Ground-state bootstrap of a soft mode with two components

On the whole of ℝ², with ħ = 1, H = ½(p_x² + p_y²) + V and
  V = 0.5(x² + y²) − 0.25(x² + y²)² + 0.5(x² + y²)³ − (x + y).
Bound the ground energy E₀ on both sides.

Bounds, including derived ones, are rounded outwards (lower ones down, upper ones up). Widths, growth factors and percentages come from the printed numbers, and keep two significant digits.

Expanded, V = 0.5x⁶ + 1.5x⁴y² + 1.5x²y⁴ + 0.5y⁶ − 0.25x⁴ − 0.5x²y² − 0.25y⁴ + 0.5x² + 0.5y² − x − y. The ground state is invariant under (x, y) → (y, x). The partial derivatives of V are
  V_x = 3x⁵ + 6x³y² + 3xy⁴ − x³ − xy² + x − 1
  V_y = 3x⁴y + 6x²y³ + 3y⁵ − x²y − y³ + y − 1
Stationarity, ⟨[H, O]⟩ = 0, gives
  O = xp_x: ⟨p_x²⟩ = 3⟨x⁶⟩ + 6⟨x⁴y²⟩ + 3⟨x²y⁴⟩ − ⟨x⁴⟩ − ⟨x²y²⟩ + ⟨x²⟩ − ⟨x⟩
  O = p_x: 3⟨x⁵⟩ + 6⟨x³y²⟩ + 3⟨xy⁴⟩ − ⟨x³⟩ − ⟨xy²⟩ + ⟨x⟩ − 1 = 0
So E₀ = ⟨ε⟩, with ε = 2x⁶ + 6x⁴y² + 6x²y⁴ + 2y⁶ − 0.75x⁴ − 1.5x²y² − 0.75y⁴ + x² + y² − 1.5x − 1.5y.

Every state has ⟨O†O⟩ ≥ 0, and the ground state also has ⟨O†[H, O]⟩ ≥ 0, as O cannot lower its energy. For O = ∂_x + W, with a polynomial W, these are ⟨P⟩ ≥ 0 and ⟨N⟩ ≥ 0, where
  P = xV_x + W² − W_x, N = ½V_xx − 2WV_x + 0.5|∇W|², and likewise in the other variables.

From below:
  O = ∂_x − 0.54 + 1.4x − 0.04y + 0.12x² + 0.1xy − 0.01y² + 0.48x³ − 0.02x²y + 0.48xy² + 0.11y³: P₁ = 3.2304x⁶ − 0.0192x⁵y + 6.4612x⁴y² + 0.0864x³y³ + 3.226x²y⁴ + 0.1056xy⁵ + 0.0121y⁶ + 0.1152x⁵ + 0.0912x⁴y + 0.1016x³y² + 0.1228x²y³ + 0.0124xy⁴ − 0.0022y⁵ + 0.3584x⁴ − 0.0704x³y + 0.3532x²y² + 0.2676xy³ − 0.0087y⁴ − 0.1824x³ + 0.292x²y − 0.5544xy² − 0.118y³ + 1.3904x² − 0.18xy − 0.4676y² − 2.752x − 0.0568y − 1.1084
  O = ∂_y − 0.54 − 0.04x + 1.4y − 0.01x² + 0.1xy + 0.12y² + 0.11x³ + 0.48x²y − 0.02xy² + 0.48y³: P₂ = 0.0121x⁶ + 0.1056x⁵y + 3.226x⁴y² + 0.0864x³y³ + 6.4612x²y⁴ − 0.0192xy⁵ + 3.2304y⁶ − 0.0022x⁵ + 0.0124x⁴y + 0.1228x³y² + 0.1016x²y³ + 0.0912xy⁴ + 0.1152y⁵ − 0.0087x⁴ + 0.2676x³y + 0.3532x²y² − 0.0704xy³ + 0.3584y⁴ − 0.118x³ − 0.5544x²y + 0.292xy² − 0.1824y³ − 0.4676x² − 0.18xy + 1.3904y² − 0.0568x − 2.752y − 1.1084
  ε − 0.5P₁ − 0.5P₂ = 0.37875x⁶ − 0.0432x⁵y + 1.1564x⁴y² − 0.0864x³y³ + 1.1564x²y⁴ − 0.0432xy⁵ + 0.37875y⁶ − 0.0565x⁵ − 0.0518x⁴y − 0.1122x³y² − 0.1122x²y³ − 0.0518xy⁴ − 0.0565y⁵ − 0.92485x⁴ − 0.0986x³y − 1.8532x²y² − 0.0986xy³ − 0.92485y⁴ + 0.1502x³ + 0.1312x²y + 0.1312xy² + 0.1502y³ + 0.5386x² + 0.18xy + 0.5386y² − 0.0956x − 0.0956y + 1.1084
This is 1.057 plus a sum of squares, whose exact Gram matrix has size 9.
Hence E₀ ≥ 1.057.

From above:
  O = ∂_x + 2.9x + 0.1y + 0.1xy − 0.1y²: N₃ = −0.6x⁶y + 0.6x⁵y² − 1.2x⁴y³ + 1.2x³y⁴ − 0.6x²y⁵ + 0.6xy⁶ − 17.4x⁶ − 0.6x⁵y − 34.8x⁴y² − 1.2x³y³ − 17.4x²y⁴ − 0.6xy⁵ + 0.2x⁴y − 0.2x³y² + 0.2x²y³ − 0.2xy⁴ + 13.3x⁴ + 0.2x³y + 14.8x²y² + 0.2xy³ + 1.5y⁴ − 0.2x²y + 0.2xy² − 7.295x² − 0.02xy − 0.675y² + 5.81x + 0.47y + 4.71
  O = ∂_y + 0.1x + 2.9y − 0.1x² + 0.1xy: N₄ = 0.6x⁶y − 0.6x⁵y² + 1.2x⁴y³ − 1.2x³y⁴ + 0.6x²y⁵ − 0.6xy⁶ − 0.6x⁵y − 17.4x⁴y² − 1.2x³y³ − 34.8x²y⁴ − 0.6xy⁵ − 17.4y⁶ − 0.2x⁴y + 0.2x³y² − 0.2x²y³ + 0.2xy⁴ + 1.5x⁴ + 0.2x³y + 14.8x²y² + 0.2xy³ + 13.3y⁴ + 0.2x²y − 0.2xy² − 0.675x² − 0.02xy − 7.295y² + 0.47x + 5.81y + 4.71
  −ε − 0.2N₃ − 0.2N₄ − 0.1V_x − 0.1V_y = 1.48x⁶ + 0.24x⁵y + 4.44x⁴y² + 0.48x³y³ + 4.44x²y⁴ + 0.24xy⁵ + 1.48y⁶ − 0.3x⁵ − 0.3x⁴y − 0.6x³y² − 0.6x²y³ − 0.3xy⁴ − 0.3y⁵ − 2.21x⁴ − 0.08x³y − 4.42x²y² − 0.08xy³ − 2.21y⁴ + 0.1x³ + 0.1x²y + 0.1xy² + 0.1y³ + 0.594x² + 0.008xy + 0.594y² + 0.144x + 0.144y − 1.684
This is −1.95 plus a sum of squares, whose exact Gram matrix has size 9.
Hence E₀ ≤ 1.95.

Give weight 1 to x and y and weight 3 to each momentum. Both conditions, for all O up to a total weight, and stationarity, for products of two such O, form a semidefinite program in the moments. Its least and greatest ⟨H⟩ bound E₀, and its duals are checked exactly. The width between the bounds is relative to the zero-point energy, E₀ − min V ≈ 1.96.

constraints | free moments | lower | upper | width | seconds
⟨V⟩ with position moments only | 15 | −0.7846 | none | — | 0.02
weight 3, without ⟨O†[H, O]⟩ ≥ 0 | 14 | 1.088 | none | — | 0.03
weight 3 (12 operators) | 19 | 1.088 | 1.64 | 0.28 | 0.06
weight 4 (21 operators) | 34 | 1.153 | 1.192 | 0.020 | 0.1
weight 5 (33 operators) | 52 | 1.17635 | 1.17771 | 6.9×10⁻⁴ | 0.2
weight 6 (51 operators) | 70 | 1.1767437 | 1.176766 | 1.1×10⁻⁵ | 0.8
weight 7 (75 operators) | 97 | 1.17675098 | 1.17675100 | 1.0×10⁻⁸ | 3

Trial states give E₀ ≤ 1.200 (Hartree product) and E₀ ≤ 1.17675099 (44 oscillator states a variable). The bootstrap's upper bound passes the first at weight 4.

With constraints left out at weight 5, each bound's distance from the opposite end of the best interval, [1.17675098, 1.17675099], grows by the factor in brackets:

restriction | lower | upper
momenta appear in no product | 1.166 (×27) | 1.60 (×440)
no O above weight 3 mixes variables | 1.154 (×57) | 1.30 (×130)
⟨O†O⟩ only without momenta | 0.79 (×960) | 1.233 (×59)
⟨O†[H, O]⟩ ≥ 0 only to weight 4, stationarity kept | 1.17576 (×2.5) | 1.1825 (×6.0)
⟨O†O⟩ only to weight 4 | 1.1701 (×17) | 1.1868 (×10)

The same constraints bound other means. The further columns are uncertified.

mean of | certified at weight 5 | a loose optimum at weight 3, without ⟨O†[H, O]⟩ ≥ 0 | Hartree product state
x | [0.25620, 0.25704] | 0.26 | 0.25
x² | [0.30724, 0.30784] | 0.31 | 0.30
xy | [0.05531, 0.05574] | 0.054 | 0.061
x⁴ | [0.24197, 0.24255] | 0.28 | 0.23
p_x² | [1.0894, 1.0910] | 1.03 | 1.10

The variance of x is at least 0.241, so the dipole sum rule makes its polarizability at least 4 × 0.241² ≥ 0.232. A Gaussian with variances 0.22 and 0.22, centred at (0.23, 0.23), gives E₀ ≤ 1.2658, above the best upper bound by 4.5% of the zero-point energy. The harmonic approximation min V + ½Σω, with min V ≈ −0.7846 and ω ≈ 1.309, 2.435, gives 1.0874, which is provably too low.